The mixture A₄BC in a two-dimensional trap, with Coulomb forces

Four bosons A of mass 4, one particle B of mass 3 and one particle C of mass 1 move in ℝ², each with p²/2m + ½mx² (ħ = ω = 1). A pair at distance r has V = 0.5/r for AA, V = 1.5/r for AB, V = 1/r for AC and V = 3/r for BC. E is the ground-state energy.

Bounds, including those on the pairs' levels, are rounded outwards (lower ones down, upper ones up). The gap and its percentage come from the printed numbers.

The total mass is 16 + 3 + 1 = 20. Post's identity makes H − 1 a sum of pair terms ½wp² + ½kr² + V, with k = mm′/20 and w = (m + m′)²/(20mm′). Bazley's projection certifies their levels.
pair | number | k | w | √(wk) | first order | level ≥
AA | 6 | 4/5 | 1/5 | 0.4000 | 0.4000 + 1.2533 | 1.2118
AB | 4 | 3/5 | 49/240 | 0.3500 | 0.3500 + 3.4810 | 1.9573
AC | 4 | 1/5 | 5/16 | 0.2500 | 0.2500 + 1.5853 | 1.0899
BC | 1 | 3/20 | 4/15 | 0.2000 | 0.2000 + 4.6050 | 1.8299
So E ≥ 1 + 6 × 1.2118 + 4 × 1.9573 + 4 × 1.0899 + 1.8299 = 22.2895.

The internal kinetic energy of A₄ can be reshared, since any normalized mix of pᵢ − P/N, pⱼ − P′/N′ and two species' relative momentum is conjugate to r, with P and P′ their total momenta. A share s from N bosons of total mass M gives like pairs w = 4s/M, and n unlike pairs √w = Σ√(s(N − 1)²/Mn) + √((M + M′)²/20MM′n). A gives 0.783 (was 4/5) to AA, 0.164 (was 3/20) to AB and 0.053 (was 1/20) to AC (0.70 s to optimize).
pair | w, rounded down | √(wk) | first order | level ≥
AA | 0.783 × 1/4 ≥ 0.19575 | 0.3957 | 0.3957 + 1.2601 | 1.2084
AB | [√(0.164 × 9/64) + √(361/3840)]² ≥ 0.21019 | 0.3551 | 0.3551 + 3.4558 | 1.9616
AC | [√(0.053 × 9/64) + √(289/1280)]² ≥ 0.31527 | 0.2511 | 0.2511 + 1.5818 | 1.0908
BC | 4/15 ≥ 0.26666 | 0.2000 | 0.2000 + 4.6050 | 1.8299
Now E ≥ 1 + 6 × 1.2084 + 4 × 1.9616 + 4 × 1.0908 + 1.8299 = 22.2899.

From above take exp(−½Σar²), with a = 0.349 for AA, 0.143 for AB, 0.0898 for AC and −0.106 for BC. A pair has ⟨r²⟩ = R and ⟨1/r⟩ = √(π/R), where R is its resistance in a network of conductances a. Modes within A have stiffness 4 × 0.349 + 1 × 0.143 + 1 × 0.0898 = 1.6288. Energies are rounded up.
pair | R | (1/2)a(1/m + 1/m′) | (1/2)kR | ⟨V⟩ | all such pairs
AA | 2/1.6288 ≈ 1.228 | 0.0873 | 0.4912 | 0.7998 | 8.2698
AB | (3/4)/1.6288 + 1/0.421624 ≈ 2.83224 | 0.0418 | 0.8497 | 1.5798 | 9.8852
AC | (3/4)/1.6288 + 1/0.22909 ≈ 4.826 | 0.0562 | 0.4826 | 0.8069 | 5.3828
BC | 1/0.1146426 ≈ 8.72276 | −0.0706 | 0.6543 | 1.8005 | 2.3842
With the centre of mass, E ≤ 26.9220.

So 22.2899 ≤ E ≤ 26.9220. The gap 4.6321 is 29% of the trial state's Σ|⟨V⟩| = 16.1, and resharing gained little. Gaussians of the unrounded widths overshoot the reshared levels by totals of 0.9738 for AA, 2.0200 for AB, 0.9255 for AC and 0.6402 for BC, leaving 0.0726 for the trial state's extra kinetic energy and rounding.

Scaling every V gives:
V for AB | A's share to AB | Post | reshared | upper
0.3/r | 0.138 | 10.886 | 10.887 | 11.561
6/r | 0.153 | 48.289 | 48.289 | 64.395